The order of levels in a sextic potential in two dimensions

(a) A particle in two dimensions has H = −∇² + V with V = 2r⁶ − r⁴ + r²/2 (ħ²/2m = 1). Let E(n, ℓ) be the level with n radial nodes and angular momentum ℓ ≥ 0. Place E(1, 1) among the nodeless levels E(0, ℓ).
(b) Place E(1, 2) among the nodeless levels E(0, ℓ). The rest is as in (a).

Bounds are rounded outwards (lower ones down, upper ones up). Percentages come from the rounded numbers as printed.

(a) Sector ℓ = 1. Writing ψ = re^(iθ)f(r) makes f a radial function in 4 dimensions, with ∇²f = f″ + 3f′/r and weight r³. The harmonic potential V₀ = 9r² has levels eₙ = 3(4n + 4). Since
  V − V₀ + 17/2 = 2r⁶ − r⁴ − 17r²/2 + 17/2 = (r² − 3/2)²(2r² + 1) + 4(r² − 5/4)² ≥ 0
min–max gives E(1, 1) ≥ 24 − 17/2 = 31/2.

Take φ = √r·e^(−2r²) and the orthogonal χ = (r² − 5/8)φ. Matrix elements are taken as (g, Hh) = ∫(g′h′ + Vgh). Averaging over the normalized φ², ⟨rⁿ⁺²⟩/⟨rⁿ⟩ = (n + 5)/8, so ⟨1/r²⟩ = 8/3, ⟨r²⟩ = 5/8, ⟨r⁴⟩ = 35/64, ⟨r⁶⟩ = 315/512, ⟨r⁸⟩ = 3465/4096 and ⟨r¹⁰⟩ = 45045/32768. Then
  (φ, Hφ) = ⟨2r⁶ − r⁴ + 33r²/2 − 4 + 1/(4r²)⟩ = 315/256 − 35/64 + 165/16 − 4 + 2/3 = 5885/768
  (φ, Hχ) = ⟨2r⁸ − 9r⁶/4 + 137r⁴/8 − 357r²/16 + 15/4 − 5/(32r²)⟩ = 3465/2048 − 2835/2048 + 4795/512 − 1785/128 + 15/4 − 5/12 = −2885/3072
  (χ, Hχ) = ⟨2r¹⁰ − 7r⁸/2 + 593r⁶/32 − 2625r⁴/64 + 3545r²/128 − 25/8 + 25/(256r²)⟩ = 45045/16384 − 24255/8192 + 186795/16384 − 91875/4096 + 17725/1024 − 25/8 + 25/96 = 78745/24576
  ‖χ‖² = ⟨r⁴ − 5r²/4 + 25/64⟩ = 35/64 − 25/32 + 25/64 = 5/32
The Ritz values solve (E − 5885/768)(E − 15749/768) = 1664645/294912, so E(0, 1) ≤ 10817/768 − √((411/64)² + 1664645/294912) < 7.24 and E(1, 1) ≤ 10817/768 + √((411/64)² + 1664645/294912) < 20.94.

Sector ℓ = 2, where ψ = r²f(r) times a harmonic and the weight is r⁵. The state f = e^(−ar²/2) has ⟨rⁿ⁺²⟩/⟨rⁿ⟩ = (n + 6)/(2a), and kinetic energy 3a. So ⟨H⟩ = 3a + 120/a³ − 12/a² + 3/(2a), which has a minimum near a = 3.16, and a = 3 gives E(0, 2) ≤ 9 + 40/9 − 4/3 + 1/2 = 227/18 < 12.62.

Sector ℓ = 4, where ψ = r⁴f(r) times a harmonic and the weight is r⁹. Here H ≥ inf U with U = V + div W − W² and div W = W′ + 9W/r. For W = 3r,
  div W = 30 and W² = 9r²
  U = 2r⁶ − r⁴ − 17r²/2 + 30
  U − 43/2 = 2r⁶ − r⁴ − 17r²/2 + 17/2 = (r² − 3/2)²(2r² + 1) + 4(r² − 5/4)² ≥ 0
so E(0, 4) ≥ 43/2 = 21.5.

So E(0, 2) < E(1, 1) < E(0, 4), with 15.50 ≤ E(1, 1) ≤ 20.94, a width of 41% of its numerical height above E(0, 1). These bounds don't place E(0, 3). Numerically (uncertified), E(1, 1) ≈ 20.390, E(0, 1) ≈ 7.081, E(0, 2) ≈ 12.159, E(0, 3) ≈ 18.054 and E(0, 4) ≈ 24.677.

(b) Sector ℓ = 2. Writing ψ = r²e^(2iθ)f(r) makes f a radial function in 6 dimensions, with ∇²f = f″ + 5f′/r and weight r⁵. The harmonic potential V₀ = 9r² has levels eₙ = 3(4n + 6). Since
  V − V₀ + 17/2 = 2r⁶ − r⁴ − 17r²/2 + 17/2 = (r² − 3/2)²(2r² + 1) + 4(r² − 5/4)² ≥ 0
min–max gives E(1, 2) ≥ 30 − 17/2 = 43/2.

Take φ = r e^(−9r²/4) and the orthogonal χ = (r² − 8/9)φ. Averaging over the normalized φ², ⟨rⁿ⁺²⟩/⟨rⁿ⟩ = (n + 8)/9, so ⟨1/r²⟩ = 3/2, ⟨r²⟩ = 8/9, ⟨r⁴⟩ = 80/81, ⟨r⁶⟩ = 320/243, ⟨r⁸⟩ = 4480/2187 and ⟨r¹⁰⟩ = 71680/19683. Then
  (φ, Hφ) = ⟨2r⁶ − r⁴ + 83r²/4 − 9 + 1/r²⟩ = 640/243 − 80/81 + 166/9 − 9 + 3/2 = 6119/486
  (φ, Hχ) = ⟨2r⁸ − 25r⁶/9 + 779r⁴/36 − 328r²/9 + 11 − 8/(9r²)⟩ = 8960/2187 − 8000/2187 + 15580/729 − 2624/81 + 11 − 4/3 = −223/243
  (χ, Hχ) = ⟨2r¹⁰ − 41r⁸/9 + 7811r⁶/324 − 5239r⁴/81 + 4649r²/81 − 112/9 + 64/(81r²)⟩ = 143360/19683 − 183680/19683 + 624880/19683 − 419120/6561 + 37192/729 − 112/9 + 32/27 = 109768/19683
  ‖χ‖² = ⟨r⁴ − 16r²/9 + 64/81⟩ = 80/81 − 128/81 + 64/81 = 16/81
The Ritz values solve (E − 6119/486)(E − 13721/486) = 49729/11664, so E(0, 2) ≤ 4960/243 − √((1267/162)² + 49729/11664) < 12.33 and E(1, 2) ≤ 4960/243 + √((1267/162)² + 49729/11664) < 28.51.

Sector ℓ = 3, where ψ = r³f(r) times a harmonic and the weight is r⁷. The state f = e^(−ar²/2) has ⟨rⁿ⁺²⟩/⟨rⁿ⟩ = (n + 8)/(2a), and kinetic energy 4a. So ⟨H⟩ = 4a + 240/a³ − 20/a² + 2/a, which has a minimum near a = 3.51, and a = 4 gives E(0, 3) ≤ 16 + 15/4 − 5/4 + 1/2 = 19.

Sector ℓ = 5, where ψ = r⁵f(r) times a harmonic and the weight is r¹¹. Here H ≥ inf U with U = V + div W − W² and div W = W′ + 11W/r. For W = 7r/2,
  div W = 42 and W² = 49r²/4
  U = 2r⁶ − r⁴ − 47r²/4 + 42
  U − 115/4 = 2r⁶ − r⁴ − 47r²/4 + 53/4 = 2r²(r² − 3/2)² + 5(r² − 13/8)² + 3/64 ≥ 0
so E(0, 5) ≥ 115/4 = 28.75.

So E(0, 3) < E(1, 2) < E(0, 5), with 21.50 ≤ E(1, 2) ≤ 28.51, a width of 45% of its numerical height above E(0, 2). These bounds don't place E(0, 4). Numerically (uncertified), E(1, 2) ≈ 27.896, E(0, 2) ≈ 12.159, E(0, 3) ≈ 18.054, E(0, 4) ≈ 24.677 and E(0, 5) ≈ 31.961.